Closed-form bounds for a C₂₂H₁₆ hydrocarbon with four hexagons in the Hubbard model

The molecule is C₂₂H₁₆, with the SMILES C=Cc1cc2ccccc2c2cccc(-c3ccccc3)c12. Its 22 carbons, numbered in that order, have one π orbital each, and the 25 bonds are 1–2–…–21, 3–22, 5–10, 11–22, 15–22 and 16–21. The Hamiltonian is H = −t Σ hᵢⱼ + U Σ nᵢ↑nᵢ↓, where hᵢⱼ = Σσ (c†ᵢσ cⱼσ + h.c.) hops along a bond. Here t = 1 and U = 12, so energies are in units of t.

We bracket E₀, the lowest energy of this finite lattice model with 22 π electrons, from the bond graph and its spectrum. Working figures are rounded, while bounds come from interval arithmetic.

Bounds are rounded outwards (lower ones down, upper ones up), and working figures to the nearest. Gaps and percentages come from the printed bounds, and a percentage after “at least” is rounded down.

The graph is bipartite, with the 11 atoms 1, 3, 5, 7, 9, 11, 13, 15, 17, 19 and 21 on one sublattice and 11 on the other, so by Lieb's theorem the ground state has spin 0. Its adjacency matrix A has no zero eigenvalues, and the eigenvalues are ±x, where y = x² solves y¹¹ − 25y¹⁰ + 265y⁹ − … − 100 = 0. So x = 2.51975, 2.18179, 1.90211, 1.73989, 1.41421, 1.19792, 1.17557, 1, 0.84268, 0.71174 and 0.46014. Dropping the repulsion gives E₀ ≥ −2Σx ≥ −30.292.

At half filling the repulsion equals 6Σ(nᵢ − 1)². Give each atom all of its repulsion and half of each hop. Its d neighbours act as one orbital with hopping √d/2, so that star's lowest energy is 3 − √(9 + d). With one of degree 1, 14 of degree 2 and seven of degree 3, E₀ ≥ −0.1623 − 14×0.3167 − 7×0.4642 = −7.8455.

Langer and Mattis's bound splits H − 66 by spin, into two copies of Tσ + 3Σsᵢ(nᵢσ − ½), where Tσ is one spin's hopping and sᵢ = 2nᵢ,−σ − 1 = ±1 is conserved. With s the diagonal matrix of those signs, each is at least −½tr√(A² + 9 − 3(As + sA)). Changing sign on one sublattice reverses only the last term, so by concavity it can be dropped:
E₀ ≥ 66 − tr√(A² + 9) ≈ 66 − 2(3.9178 + 3.7095 + 3.5522 + 3.4680 + 3.3166 + 3.2303 + 3.2221 + 3.1623 + 3.1161 + 3.0833 + 3.0351) = −7.6266, and the certified bound is E₀ ≥ −7.627.

For upper bounds, let the two spins fill the negative levels of −A with opposite staggered potentials ±Δ. At Δ = 5.8, with ω = √(x² + Δ²), each eigenvalue ±x contributes −x²/ω to the hopping energy and Δ/ω to the total staggered moment.

x | eigenvalues | ω | x²/ω | Δ/ω
2.51975 | 2 | 6.32370 | 1.00402 | 0.91718
2.18179 | 2 | 6.19679 | 0.76817 | 0.93597
1.90211 | 2 | 6.10393 | 0.59274 | 0.95021
1.73989 | 2 | 6.05535 | 0.49992 | 0.95783
1.41421 | 2 | 5.96992 | 0.33501 | 0.97154
1.19792 | 2 | 5.92242 | 0.24230 | 0.97933
1.17557 | 2 | 5.91794 | 0.23352 | 0.98007
1.00000 | 2 | 5.88558 | 0.16991 | 0.98546
0.84268 | 2 | 5.86090 | 0.12116 | 0.98961
0.71174 | 2 | 5.84351 | 0.08669 | 0.99255
0.46014 | 2 | 5.81822 | 0.03639 | 0.99687

The hopping energy is −8.17966, and the moment per atom is m = 0.968784. Each atom's double occupancy is (1 − mᵢ²)/4, and uneven moments only lower the total, so this spin-density wave's repulsion is at most 66(1 − m²) ≈ 4.05620, and E₀ ≤ −4.123. A self-consistent unrestricted determinant reaches −4.126, with |n↑ − n↓| = 0.99 (1), 0.97 (2, 4, 6, 7, 8, 9, 12, 13, 14, 17, 18, 19, 20, 21) and 0.96 (3, 5, 10, 11, 15, 16, 22) on the atoms in brackets.

A product of singlets puts the six-electron ground state on the hexagons {5, 6, 7, 8, 9, 10}, {11, 12, 13, 14, 15, 22} and {16, 17, 18, 19, 20, 21} (at most −1.3998 each) and the two-electron one on 1–2 and 3–4 (6 − √40 = −0.3246 each). The other five bonds average to zero, so E₀ ≤ −4.848.

With the product of singlets, −7.627 ≤ E₀ ≤ −4.848, a gap of 57% of that state's binding energy from separate atoms. A matrix-product state of bond dimension 200 reaches −5.460, so at least 22% of that gap is on the upper side. The ground state is also a trial state at any other U′, with energy E₀ + (U′ − 12)D, where D = Σ⟨nᵢ↑nᵢ↓⟩. Langer and Mattis's bound is −12.213 at U′ = 6.5 and −3.567 at U′ = 27.5, so (−3.567 + 5.460)/15.5 ≤ D ≤ (−5.460 + 12.213)/5.5. The mean double occupancy D/22 therefore lies between 0.005 and 0.056.